Periodic minorants for the fluxonium potential 2φ² + 10 cos φ

A Josephson junction shunted by an inductor, at half a flux quantum, has H = 4n² + V in units of its charging energy, with V = 2φ² + 10 cos φ. Here n = −i d/dφ, and φ runs over the whole line. Bound the two lowest levels, E₀ and E₁.

Bounds, including those on π² and E₁ − E₀, are rounded outwards (lower ones down, upper ones up). Gaps come from the printed numbers.

Replacing the cosine by −10 leaves an oscillator of frequency √32, so E₀ ≥ −7.18 and E₁ ≥ −1.52. To do better, take a whole number M, put z = cos(φ/M), and keep the first J of the positive terms in φ² = M²[2(1 − z) + (1/3)(1 − z)² + (4/45)(1 − z)³ + …], for |φ| ≤ πM. Neumann cuts at ±πM only lower the levels, so in each parity the lesser of the inner level and the least V outside is a lower bound. With M = 2, V > 68.4 outside, as π² > 9.8, and J = 1 gives V ≥ 20z² − 16z + 6 inside. The inner problem's lowest even and odd states ψ have the sign of a factor G, so μₜ = ∫zᵗGψ dφ are moments of a positive measure (Handy and Bessis). Write (H − E)Gh(z) = GR, with primes for d/dz. Then ∫GRψ dφ = 0 is their recursion.
For E₀, with G = 1 and μ₀ = 1:
  R = (z² − 1)h″ + zh′ + (20z² − 16z + 6 − E)h
  20μₜ₊₂ − 16μₜ₊₁ + [(t² + 6) − E]μₜ − t(t − 1)μₜ₋₂ = 0
  μ₂ = −0.3 + 0.05E + 0.8μ₁
  μ₃ = −0.24 + 0.04E + 0.29μ₁ + 0.05Eμ₁
  μ₄ = (116 − 16E + 5E² − 336μ₁ + 160Eμ₁)/2000
At E = 6.1,
  h = z⁶ + 30z⁵ − 13z⁴ − 80z³ − 7z² + 60z + 33
  h′ = 6z⁵ + 150z⁴ − 52z³ − 240z² − 14z + 60
  h″ = 30z⁴ + 600z³ − 156z² − 480z − 14
  R = 20z⁸ + 584z⁷ − 704.1z⁶ − 645z⁵ + 903.3z⁴ − 171.3z² + 6z + 10.7
R is positive for −1 < z < 1, with minimum 0.17 at z ≈ 0.430. As h > 0 too, the local energy E + R/h exceeds E, and E₀ > 6.1 (Barta).
For E₁, with G = sin(φ/4) and μ₀ = 1:
  R = (z² − 1)h″ + (2z + 1)h′ + (20z² − 16z + 6.25 − E)h
  20μₜ₊₂ − 16μₜ₊₁ + [0.25(4t² + 4t + 25) − E]μₜ + tμₜ₋₁ − t(t − 1)μₜ₋₂ = 0
  μ₂ = (−25 + 4E + 64μ₁)/80
  μ₃ = (−120 + 16E + 91μ₁ + 20Eμ₁)/400
  μ₄ = (1645 − 456E + 80E² − 13056μ₁ + 2560Eμ₁)/32000
At E = 6.68,
  h = z⁶ + 0.7z⁵ − 3z⁴ − 3.7z³ + 2z² + 5.07z + 2.146
  h′ = 6z⁵ + 3.5z⁴ − 12z³ − 11.1z² + 4z + 5.07
  h″ = 30z⁴ + 14z³ − 36z² − 22.2z + 4
  R = 20z⁸ − 2z⁷ − 29.63z⁶ + 0.699z⁵ + 13.99z⁴ + 0.591z³ − 2.16z² − 0.1761z + 0.14722
R is positive for −1 < z < 1, with minimum 0.0075 at z ≈ 0.330. Also h > 0, so E₁ > 6.68.

The table has the best bounds found for other M and J too, each with an exactly checked h. Diagonalization guides the choice of M, E and the highest moment, and the times leave out the lower orders run first. The gap is from E₀'s lower bound to its best upper bound, which is given below, relative to E₁ − E₀ ≈ 0.784.

M | J | highest moment in either parity | E₀ ≥ | E₁ ≥ | gap | seconds
2 | 1 | 12 | 6.25 | 6.7 | 1.2 | 0.2
2 | 2 | 12 | 7.02 | 7.72 | 0.23 | 0.2
3 | 1 | 16 | 6.81 | 7.44 | 0.50 | 0.3
3 | 3 | 20 | 7.1936 | 7.9743 | 0.0064 | 0.4
4 | 4 | 32 | 7.198515 | 7.98197 | 1.3×10⁻⁴ | 1
5 | 8 | 32 | 7.19861386 | 7.98213498 | 4.8×10⁻⁷ | 2

For M = 3 and J = 3 the potential is 38.4z³ + 10.8z² − 82.8z + 43.6. Moments up to z⁴, z⁸, z¹², z¹⁶ and z²⁰ give E₀ ≥ 3.9, 6.51, 7.177, 7.1932 and 7.1936.

From above, a Gaussian of variance v, and φ times it, have the energies
  1/v + 2v + 10 exp(−0.5v)
  3/v + 6v + 10(1 − v) exp(−0.5v)

oscillator states of each parity | v | E₀ ≤ | E₁ ≤
1 | 1.4 | 8.49 | 8.56
4 | 0.7 | 7.2025 | 7.98260
12 | 0.5 | 7.19861424 | 7.98213558
45 | 0.3 | 7.19861424 | 7.98213558

So the best bounds put the transition energy E₁ − E₀ in [0.78352074, 0.78352172].